Six quantum particles joined as a 3-clique with a tail of three: bounds from springs

Six distinguishable particles of mass 1, except that number 5 has mass 10, move in the one-dimensional continuum at zero total momentum. They are bonded along 12, 13, 23, 34, 45, 56, and H = Σpᵢ²/2mᵢ + Σ_bonds v(r), with ħ = 1. Bound the ground-state energy E for v = ln r and v = r.

Bounds are rounded outwards (lower ones down, upper ones up), and the constants in their formulas in the safe direction. Percentages come from the printed numbers.

If the kinetic energy is at least Σap², with each p conjugate to its bond, then E is at least the sum of the lowest levels e(a) of ap² + v. The naive split divides each particle's 1/2m equally among its bonds. Any springs kr²/2 on the bonds give a split that wastes nothing: if their ground state has ⟨r²⟩ = (1/2)D on a bond, then a = kD²/2 and p = Σₗ⟨rₗ·r⟩pₗ/⟨r²⟩ (optimized Hall–Post). In the tables D, a and e are rounded down in turn, and sums count each bond of a row. For k = 1 the normal modes' z = ω² solve (z − 3)(10z⁴ − 72z³ + 152z² − 107z + 15) = 0, and are 0.184, 1.10, 1.80, 3, 4.12, so Σω = ΣD ≈ 6.58.
bonds | naive a | D | a
12 | 1/4 + 1/4 = 1/2 | 1.15470 | 0.66666
13, 23 | 1/4 + 1/6 = 5/12 | 1.11527 | 0.62191
34 | 1/6 + 1/4 = 5/12 | 1.22609 | 0.75164
45 | 1/4 + 1/40 = 11/40 | 0.92133 | 0.42442
56 | 1/40 + 1/2 = 21/40 | 1.04732 | 0.54843

For v = ln r, scaling gives e(a) ≥ −0.529838 + (ln a)/2. The best springs obey k ∝ 1/D, solved by iteration (0.05 s) and rounded.
bond | naive e | e at k = 1 | tuned k | D | a | e
12 | −0.8765 | −0.7326 | 0.69 | 1.38013 | 0.65714 | −0.7398
13 (×2) | −0.9676 | −0.7674 | 0.72 | 1.32168 | 0.62886 | −0.7618
34 | −0.9676 | −0.6726 | 0.63 | 1.50014 | 0.70888 | −0.7019
45 | −1.1754 | −0.9584 | 1 | 0.94906 | 0.45035 | −0.9288
56 | −0.8521 | −0.8302 | 0.82 | 1.15644 | 0.54831 | −0.8303
Summing over bonds gives E ≥ −5.8068 (naive), −4.7286 (k = 1) and −4.7244 (tuned k). Parabolas α + 4.44 kr²/2 that touch v lie above it, so envelope theory gives Σα + (1/2)Σω ≤ −6.6276 + 2.8490 × √4.44, and E ≤ −0.6243. A Gaussian with variances sD has ⟨H⟩ ≤ 0.71225/s + 3 ln s − 3.1217, so E ≤ −4.4355 at s = 0.237. Write it as exp(−ρ²/4s). Any function of this hyperradius ρ sees at most −0.56980∇² + 6 ln ρ − 7.3106 in 5 dimensions, the operator that reproduces those terms, so E ≤ −4.5264. A sum of 50 Gaussians reaches −4.6581 (12 s).
Thus −4.7244 ≤ E ≤ −4.6581. Relative to ⟨T⟩ = 3, the three splits fall short by 38%, 2.4% and 2.2%, and the envelope misses by 134%. Tuning the springs closes 6% of the gap left at k = 1.

For v = r, scaling gives e(a) ≥ 1.01879 a^(1/3). The best springs obey k ∝ 1/√D, solved by iteration (0.04 s) and rounded.
bond | naive e | e at k = 1 | tuned k | D | a | e
12 | 0.8086 | 0.88999 | 0.87 | 1.23325 | 0.66159 | 0.88773
13 (×2) | 0.7609 | 0.86961 | 0.89 | 1.18554 | 0.62544 | 0.87125
34 | 0.7609 | 0.92630 | 0.84 | 1.32332 | 0.73549 | 0.91962
45 | 0.6625 | 0.76562 | 1 | 0.93215 | 0.43445 | 0.77161
56 | 0.8218 | 0.83392 | 0.93 | 1.08598 | 0.54839 | 0.83390
Summing over bonds gives E ≥ 4.5756 (naive), 5.15505 (k = 1) and 5.15536 (tuned k). Parabolas α + 1.66 kr²/2 that touch v lie above it, so envelope theory gives Σα + (1/2)Σω ≤ 2.0068 + 3.1185 × √1.66, and E ≤ 6.0248. A Gaussian with variances sD has ⟨H⟩ ≤ 0.77962/s + 5.1433 √s, so E ≤ 5.1828 at s = 0.451. Functions of its hyperradius see at most −0.62370∇² + 2.4174 ρ in 5 dimensions, so E ≤ 5.1728. A sum of 50 Gaussians reaches 5.1615 (13 s).
Thus 5.15536 ≤ E ≤ 5.1615. Relative to the best upper bound, the three splits fall short by 11%, 0.12% and 0.12%, and the envelope misses by 17%. Tuning the springs closes 5% of the gap left at k = 1.